Sums of squares for a spin-½ chain with YXY, XZ, ZX and X terms

Each site n ∈ ℤ has a spin ½, with Pauli matrices Xₙ, Yₙ, Zₙ, and

H = Σₙ [−YₙXₙ₊₁Yₙ₊₂ + 1.5 (XₙZₙ₊₁ + ZₙXₙ₊₁) − 1.5 Xₙ].

Bound the ground-state energy per site, e, by writing H as a constant plus squares.

Bounds are rounded outwards (lower ones down, upper ones up), but values after ≈ are rounded to the nearest. Gaps come from the printed numbers.

Term by term, e ≥ −5.5. Anticommuting terms do better, with a term shared among its translates where that helps: (−Y₁X₂Y₃ + 1.5Z₁X₂ − 1.5X₁)² = 5.5 and (0.75X₁Z₂ + 0.75X₂Z₃)² = 1.125, so e ≥ −√5.5 − √1.125 ≥ −3.406.

A square A†A has a nonnegative mean, and a Pauli string's lies in [−1, 1]. Write ≃ for equality once summed over translates.
A = 3 + 4Z₃ + 2iY₁Z₂ − 5iX₁Y₃ − 5Y₁X₂Y₃ has A†A = 79 + 24Z₃ + 50Z₁X₂ − 20Y₂Y₃ − 40X₁X₃ − 30Y₁X₂Y₃ ≃ 79 + 24Z₁ − 20Y₁Y₂ + 50Z₁X₂ − 40X₁X₃ − 30Y₁X₂Y₃.
B = 11 − 6X₃ + 4X₂Z₃ + 2X₃Z₄ + 4Z₃X₄ − 3Y₁X₂Y₃ has B†B = 202 − 132X₃ − 24Z₄ + 88X₂Z₃ + 44X₃Z₄ + 16Y₃Y₄ + 88Z₃X₄ + 32X₂X₄ − 66Y₁X₂Y₃ ≃ 202 − 132X₁ − 24Z₁ + 132X₁Z₂ + 16Y₁Y₂ + 88Z₁X₂ + 32X₁X₃ − 66Y₁X₂Y₃.
The summand of H is then ≃ (1/110) A†A + (1/88) B†B − 663/220 + (3/55) Z₁ + (1/22) Z₁X₂ + (1/44) Y₁X₂Y₃, so e ≥ −663/220 − 3/55 − 1/22 − 1/44 = −69/22 ≈ −3.1364.

A better choice:
C = 7 + 10Z₃ + 5iY₁Z₂ − 12iX₁Y₃ − 11Y₁X₂Y₃ + Y₃X₄Y₅ has C†C = 440 + 140Z₃ + 264Z₁X₂ − 110Y₂Y₃ − 240X₁X₃ − 154Y₁X₂Y₃ + 14Y₃X₄Y₅ − 22Y₁X₂X₄Y₅ ≃ 440 + 140Z₁ − 110Y₁Y₂ + 264Z₁X₂ − 240X₁X₃ − 140Y₁X₂Y₃ − 22Y₁X₂X₄Y₅.
D = 9 − 5X₃ + Z₃ + 4X₂Z₃ + 3X₃Z₄ + 2Z₃X₄ − 2Y₁X₂Y₃ has D†D = 140 + 8X₂ − 90X₃ + 18Z₃ + 4X₄ − 30Z₄ + 72X₂Z₃ + 54X₃Z₄ + 12Y₃Y₄ + 36Z₃X₄ + 16X₂X₄ − 36Y₁X₂Y₃ ≃ 140 − 78X₁ − 12Z₁ + 126X₁Z₂ + 12Y₁Y₂ + 36Z₁X₂ + 16X₁X₃ − 36Y₁X₂Y₃.
E = 9 − 5X₃ + 3X₂Z₃ + Z₂X₃ + 4Z₃X₄ − Y₁X₂Y₃ − 2Y₃X₄Y₅ has E†E = 137 − 10Z₂ − 90X₃ + 54X₂Z₃ + 6Y₂Y₃ + 18Z₂X₃ + 72Z₃X₄ + 24X₂X₄ − 18Y₁X₂Y₃ + 2Y₁Y₂Z₃ − 36Y₃X₄Y₅ + 4Y₁X₂X₄Y₅ ≃ 137 − 90X₁ − 10Z₁ + 54X₁Z₂ + 6Y₁Y₂ + 90Z₁X₂ + 24X₁X₃ − 54Y₁X₂Y₃ + 2Y₁Y₂Z₃ + 4Y₁X₂X₄Y₅.
The summand of H is then ≃ 0.00135 C†C + 0.0078 D†D + 0.0096 E†E − 3.0012 − 0.0276 X₁ + 0.0006 Z₁ − 0.0012 X₁Z₂ − 0.0027 Y₁Y₂ − 0.0012 Z₁X₂ − 0.0312 X₁X₃ − 0.0118 Y₁X₂Y₃ − 0.0192 Y₁Y₂Z₃ − 0.0087 Y₁X₂X₄Y₅, so e ≥ −3.1054, after subtracting the sizes of the leftover strings.

Matrix-product states of bond dimension χ give e ≤ −2.855 (χ = 2), −2.8725 (χ = 4) and −2.8726 (χ = 8 to 32). From its unrounded means, the best has ⟨C†C⟩ = 50, ⟨D†D⟩ = 6.8 and ⟨E†E⟩ = 4.7. With their weights these contribute 0.068 + 0.053 + 0.045 = 0.166 to its excess of about 0.233 over −3.1054, and the leftover strings the rest. The best product state found has −2.6403, which puts the correlation energy at about 0.2323. Gaps to −2.8726 below are fractions of that.

A semidefinite program finds the best squares built from all strings, of limited length, in a window of sites, with leftover terms of H bounded by their size:

most factors | most sites spanned | window | strings | e ≥ | gap | time
1 | 1 | 4 | 13 | −4.283 | 607% | 0.01 s
1 | 1 | 12 | 37 | −4.278 | 605% | 0.02 s
2 | 2 | 4 | 40 | −2.925 | 23% | 0.02 s
2 | 2 | 10 | 112 | −2.8816 | 3.9% | 0.3 s
2 | 3 | 6 | 100 | −2.8820 | 4.0% | 0.2 s
3 | 3 | 4 | 112 | −2.907 | 15% | 0.1 s
3 | 3 | 6 | 208 | −2.8788 | 2.7% | 2 s
2 | 3 | 10 | 184 | −2.8748 | 0.95% | 2 s

So −2.8748 ≤ e ≤ −2.8726. The lower bound comes from the row (2, 3, 10), by a separate certificate that is not printed. The row (2, 2, 10) falls from −2.8816 to −2.952 when the squares may not use Yₙ anywhere, −2.905 without Zₙ, −2.898 without ZₙZₙ₊₁, −2.888 without ZₙYₙ₊₁, −2.888 without XₙXₙ₊₁, −2.887 without Xₙ, −2.887 without XₙYₙ₊₁ and −2.887 without YₙXₙ₊₁. Other strings, which it uses no more than these, were not tested.

uncertified mean | best row's optimum | trial state
YₙXₙ₊₁Yₙ₊₂ | 0.117 | 0.109
XₙZₙ₊₁ | −0.553 | −0.553
ZₙXₙ₊₁ | −0.553 | −0.553
Xₙ | 0.733 | 0.736
Zₙ | −0.542 | −0.546
YₙYₙ₊₁ | 0.237 | 0.236
XₙXₙ₊₂ | 0.521 | 0.523
YₙYₙ₊₁Zₙ₊₂ | −0.024 | −0.030
YₙXₙ₊₁Xₙ₊₃Yₙ₊₄ | 0.037 | 0.022